Stability against breakup of a negative biexciton with hole mass 1 and electron mass 1 in a plane

Five point charges move in a continuous plane, with H = Σ pᵢ²/2mᵢ + Σᵢ<ⱼ qᵢqⱼ/rᵢⱼ and ħ = 1. Particles 1 to 5 have charges +1, +1, −1, −1, −1 and masses 1, 1, 1, 1, 1. E is the bottom of the spectrum, at zero total momentum. No exclusion principle is imposed, as if identical particles were bosons or all had different internal states. Labels such as 13 name groups of particles. Is there a bound state, and by how much?

All bounds are rounded outwards (lower ones down, upper ones up). Percentages come from the printed numbers and, except the first trial function's, are rounded down.

By the HVZ theorem the continuum starts at the lowest breakup into two fragments. A trial energy proves binding only against lower bounds on those. A fragment with no attraction counts as 0, and a pair with attraction −g/r and ν = 1/mᵢ + 1/mⱼ has −2g²/ν. Triples are bounded below by a verified local energy (Barta) or by their pairs, and quadruples by a splitting into triples. Upper bounds come from Gaussians or from their own breakups. Rounded outwards:
13, 14, 15, 23, 24, 25: g = 1, ν = 2, energy −1
123, 124, 125: [−1.12963, −1.12158], at least 12% below its pair 13
134, 135, 145, 234, 235, 245: [−1.12963, −1.12158], at least 12% below its pair 13
1234, 1235, 1245: [−2.56427, −2.19287]
1345, 2345: [−1.50331, −1.12158]

The breakups, up to symmetry, are:
fragments | their charges | energy
1234 + 5 | 0, −1 | [−2.56427, −2.19287]
134 + 25 | −1, 0 | [−2.12963, −2.12158]
123 + 45 | +1, −2 | [−1.12963, −1.12158]
1345 + 2 | −2, +1 | [−1.50331, −1.12158]
345 + 12 | −3, +2 | 0
The lowest is 1234 + 5.

A first trial function is exp(−Σ aᵢⱼrᵢⱼ²), with a₁₃ = a₁₄ = a₁₅ = a₂₃ = a₂₄ = a₂₅ = 0.11 and the rest zero. Its kinetic energy is Σaν ≈ (6 × 0.11 × 2) ≈ 1.320. Each ⟨1/r⟩ is √(2π/Ω), where Ω is the pair's resistance in a network of conductances aᵢⱼ: Ω₁₂ = 6.061, Ω₁₃ = Ω₁₄ = Ω₁₅ = Ω₂₃ = Ω₂₄ = Ω₂₅ = 6.061, Ω₃₄ = Ω₃₅ = Ω₄₅ = 9.091. The potential energy is 1.018 − 6 × 1.018 + 3 × 0.8314 ≈ −2.596. The total, about −1.276, is 50% short of −2.56427.

Sums of such Gaussians, symmetrized and with every aᵢⱼ locally optimized as a random search adds terms, under a growing cap on their widths, give in ball arithmetic the upper bounds U. Margins are relative, and rounded down.
Gaussians | U | margin below −2.56427 | below −2.19287 (no proof) | seconds
1 | −2.010 | −21.7% | −8.34% | 0.03
4 | −2.366 | −7.74% | 7.89% | 0.1
12 | −2.451 | −4.42% | 11.7% | 0.8
35 | −2.47043 | −3.66% | 12.6% | 2.8
100 | −2.47331 | −3.55% | 12.7% | 11
300 | −2.47365 | −3.54% | 12.8% | 61

The best U is 0.28 below the fragments' own upper bound, but two upper bounds prove nothing. Binding stays unproved until 1234 + 5 can be shown to lie above −2.47365. A separate splitting of H into triples gives E ≥ −3.6755, so the binding energy is at most 1.49.

In the last trial state (⟨1/r⟩ is rounded so as to raise the energy, and ⟨r⟩ is uncertified):
pairs | qᵢqⱼ | ⟨1/r⟩ | ⟨r⟩ | ⟨r⟩ of the pair alone
12 | +1 | 0.90294 | 1.70 | –
13, 14, 15, 23, 24, 25 | −1 | 1.3417 | 1.57 | 1.00
34, 35, 45 | +1 | 0.73351 | 2.08 | –